Thermal correlation of the spin-½ Heisenberg ferromagnet in a field on the sodalite net at T = 12

The infinite sodalite net has sites A to F in each cell (x,y,z). The bonds are A–B, A–C, A–D(1,0,0), A–E(0,0,−1), B–C(0,1,0), B–D, B–F(0,0,−1), C–E, C–F(1,0,0), D–E(0,1,0), D–F, E–F and their translates, where a bare letter means cell 0. Each site has Pauli matrices σ = (X, Y, Z), and H is the sum of −σᵢ·σⱼ over bonds and −Zᵢ over sites. Bound ⟨Z₁Z₂⟩, where spin 1 is on A and spin 2 is on B, in any equilibrium state at temperature T = 12 that has all of H's symmetries.

Bounds are rounded outwards (lower ones down, upper ones up), unless marked "about". Gaps come from the printed numbers.

In equilibrium no local operator a can lower the free energy, which gives the energy–entropy balance ⟨a†[H,a]⟩/T ≥ ⟨a†a⟩ ln(⟨a†a⟩/⟨aa†⟩). The right side is convex, and so at least its tangent (1 + t)⟨a†a⟩ − c⟨aa†⟩ whenever c ≥ eᵗ.

Number the nearby sites 3 = C, 4 = D(1,0,0), 5 = E(0,0,−1), 6 = C(0,1,0), 7 = D, 8 = F(0,0,−1). Then [H, X₁] = 2iZ₁Y₂ − 2iY₁Z₂ + 2iZ₁Y₃ − 2iY₁Z₃ + 2iZ₁Y₄ − 2iY₁Z₄ + 2iZ₁Y₅ − 2iY₁Z₅ − 2iY₁ and [H, Z₁] = 2iY₁X₂ − 2iX₁Y₂ + 2iY₁X₃ − 2iX₁Y₃ + 2iY₁X₄ − 2iX₁Y₄ + 2iY₁X₅ − 2iX₁Y₅, and so on. Symmetry, with complex conjugation, reduces the averages needed below to m₁ = ⟨Z₁Z₂⟩, m₂ = ⟨X₁X₂⟩, m₃ = ⟨X₂X₃⟩, m₄ = ⟨X₂X₅⟩, m₅ = ⟨Z₂Z₃⟩, m₆ = ⟨Z₂Z₅⟩, m₇ = ⟨Z₁⟩, m₈ = ⟨X₁X₂Z₃⟩, m₉ = ⟨X₁X₂Z₅⟩, m₁₀ = ⟨Z₁Z₂Z₃⟩ and m₁₁ = ⟨Z₁Z₂Z₅⟩. Each inequality is scaled to whole numbers.

For a lower bound:
a = X₁X₂ + Y₁Y₂ + Z₁Z₂ has ⟨a†a⟩ = 3 − 2m₁ − 4m₂, ⟨aa†⟩ = 3 − 2m₁ − 4m₂ and ⟨a†[H,a]⟩ = 24m₁ + 48m₂ − 32m₃ − 16m₄ − 16m₅ − 8m₆, and with t = 0, c = 1 gives 3m₁ + 6m₂ − 4m₃ − 2m₄ − 2m₅ − m₆ ≥ 0.
a = X₁X₂ + iX₁Y₂ + iY₁X₂ − Y₁Y₂ has ⟨a†a⟩ = 4 + 4m₁ − 8m₇, ⟨aa†⟩ = 4 + 4m₁ + 8m₇ and ⟨a†[H,a]⟩ = −16 + 32m₁ + 48m₂ + 32m₅ + 16m₆ − 16m₇ − 32m₈ − 16m₉ − 32m₁₀ − 16m₁₁, and with t = −1/8, c = 23/26 gives −101 + 211m₁ + 312m₂ + 208m₅ + 104m₆ + 994m₇ − 208m₈ − 104m₉ − 208m₁₀ − 104m₁₁ ≥ 0.
a = X₂ + X₁ + iY₁Z₂ has ⟨a†a⟩ = 3 − 2m₁ + 4m₂, ⟨aa†⟩ = 3 + 2m₁ and ⟨a†[H,a]⟩ = 20m₁ + 32m₂ + 8m₃ + 4m₄ − 8m₅ − 4m₆ + 2m₇, and with t = 1/4, c = 9/7 gives 9 + 566m₁ − 196m₂ + 56m₃ + 28m₄ − 56m₅ − 28m₆ + 14m₇ ≥ 0.
a = X₁X₂ − iX₁Y₂ − iY₁X₂ − Y₁Y₂ has ⟨a†a⟩ = 4 + 4m₁ + 8m₇, ⟨aa†⟩ = 4 + 4m₁ − 8m₇ and ⟨a†[H,a]⟩ = 16 + 64m₁ + 48m₂ + 32m₅ + 16m₆ + 80m₇ + 32m₈ + 16m₉ + 32m₁₀ + 16m₁₁, and with t = 1/4, c = 9/7 gives 31 + 115m₁ + 84m₂ + 56m₅ + 28m₆ − 286m₇ + 56m₈ + 28m₉ + 56m₁₀ + 28m₁₁ ≥ 0.
Added with weights 189, 3, 15, 11, these make 173 + 10955m₁ + 54m₂ + 84m₃ + 42m₄ + 22m₅ + 11m₆ + 46m₇ − 8m₈ − 4m₉ − 8m₁₀ − 4m₁₁ ≥ 0. As no m exceeds 1 in size, m₁ ≥ −456/10955, about −0.042.

For an upper bound:
a = X₁X₂ + Y₁Y₂ has ⟨a†a⟩ = 2 − 2m₁, ⟨aa†⟩ = 2 − 2m₁ and ⟨a†[H,a]⟩ = 24m₁ + 24m₂ − 16m₅ − 8m₆, and with t = 0, c = 1 gives 3m₁ + 3m₂ − 2m₅ − m₆ ≥ 0.
a = X₁X₂ + Y₁Y₂ + Z₁Z₂ has ⟨a†a⟩ = 3 − 2m₁ − 4m₂, ⟨aa†⟩ = 3 − 2m₁ − 4m₂ and ⟨a†[H,a]⟩ = 24m₁ + 48m₂ − 32m₃ − 16m₄ − 16m₅ − 8m₆, and with t = 0, c = 1 gives 3m₁ + 6m₂ − 4m₃ − 2m₄ − 2m₅ − m₆ ≥ 0.
a = Z₂ + iX₁Y₂ − iY₁X₂ − Z₁ has ⟨a†a⟩ = 4 − 4m₁ + 8m₂, ⟨aa†⟩ = 4 − 4m₁ − 8m₂ and ⟨a†[H,a]⟩ = 16 + 8m₁ + 80m₂ + 32m₃ + 16m₄ − 16m₅ − 8m₆, and with t = 1/2, c = 5/3 gives 3 − 28m₂ + 4m₃ + 2m₄ − 2m₅ − m₆ ≥ 0.
a = X₂ + X₁Z₂ − iY₁ − iZ₁Y₂ has ⟨a†a⟩ = 4 + 4m₁, ⟨aa†⟩ = 4 − 4m₁ and ⟨a†[H,a]⟩ = 8 + 32m₁ + 48m₂ + 16m₅ + 8m₆, and with t = 1/2, c = 5/3 gives 2 − 15m₁ + 6m₂ + 2m₅ + m₆ ≥ 0.
Added with weights 7, 6, 6, 19, these make 56 − 246m₁ + 3m₂ ≥ 0. As no m exceeds 1 in size, m₁ ≤ 59/246, about 0.240.

Imposing this for every a on k connected sites, at 12 equally spaced t up to ±0.6875, with stationarity and positive density matrices on k + 1 sites, is a semidefinite program. Gaps are relative to the last interval's midpoint, 0.102.
k | shapes of k sites | unknown averages | m₁ ≥ | m₁ ≤ | gap | time
1 | 1 | 3 | −0.834 | 1.000 | 1798% | 0.09 s
2 | 1 | 13 | 0.001 | 0.208 | 203% | 0.2 s
3 | 2 | 81 | 0.043 | 0.161 | 116% | 4 s

At k = 3, the range is [−1.000, 1.000] without the balance inequalities, [0.028, 0.311] with only the negative t, [0.034, 0.161] with only the positive t, and [0.041, 0.164] with four t up to ±0.5625. Leaving out stationarity changes neither end by as much as 0.001. At other temperatures, with the t spaced to suit, it is [0.017, 0.025] at T = 48, [0.029, 0.059] at T = 24, [0.037, 0.442] at T = 6 and [0.037, 0.831] at T = 3.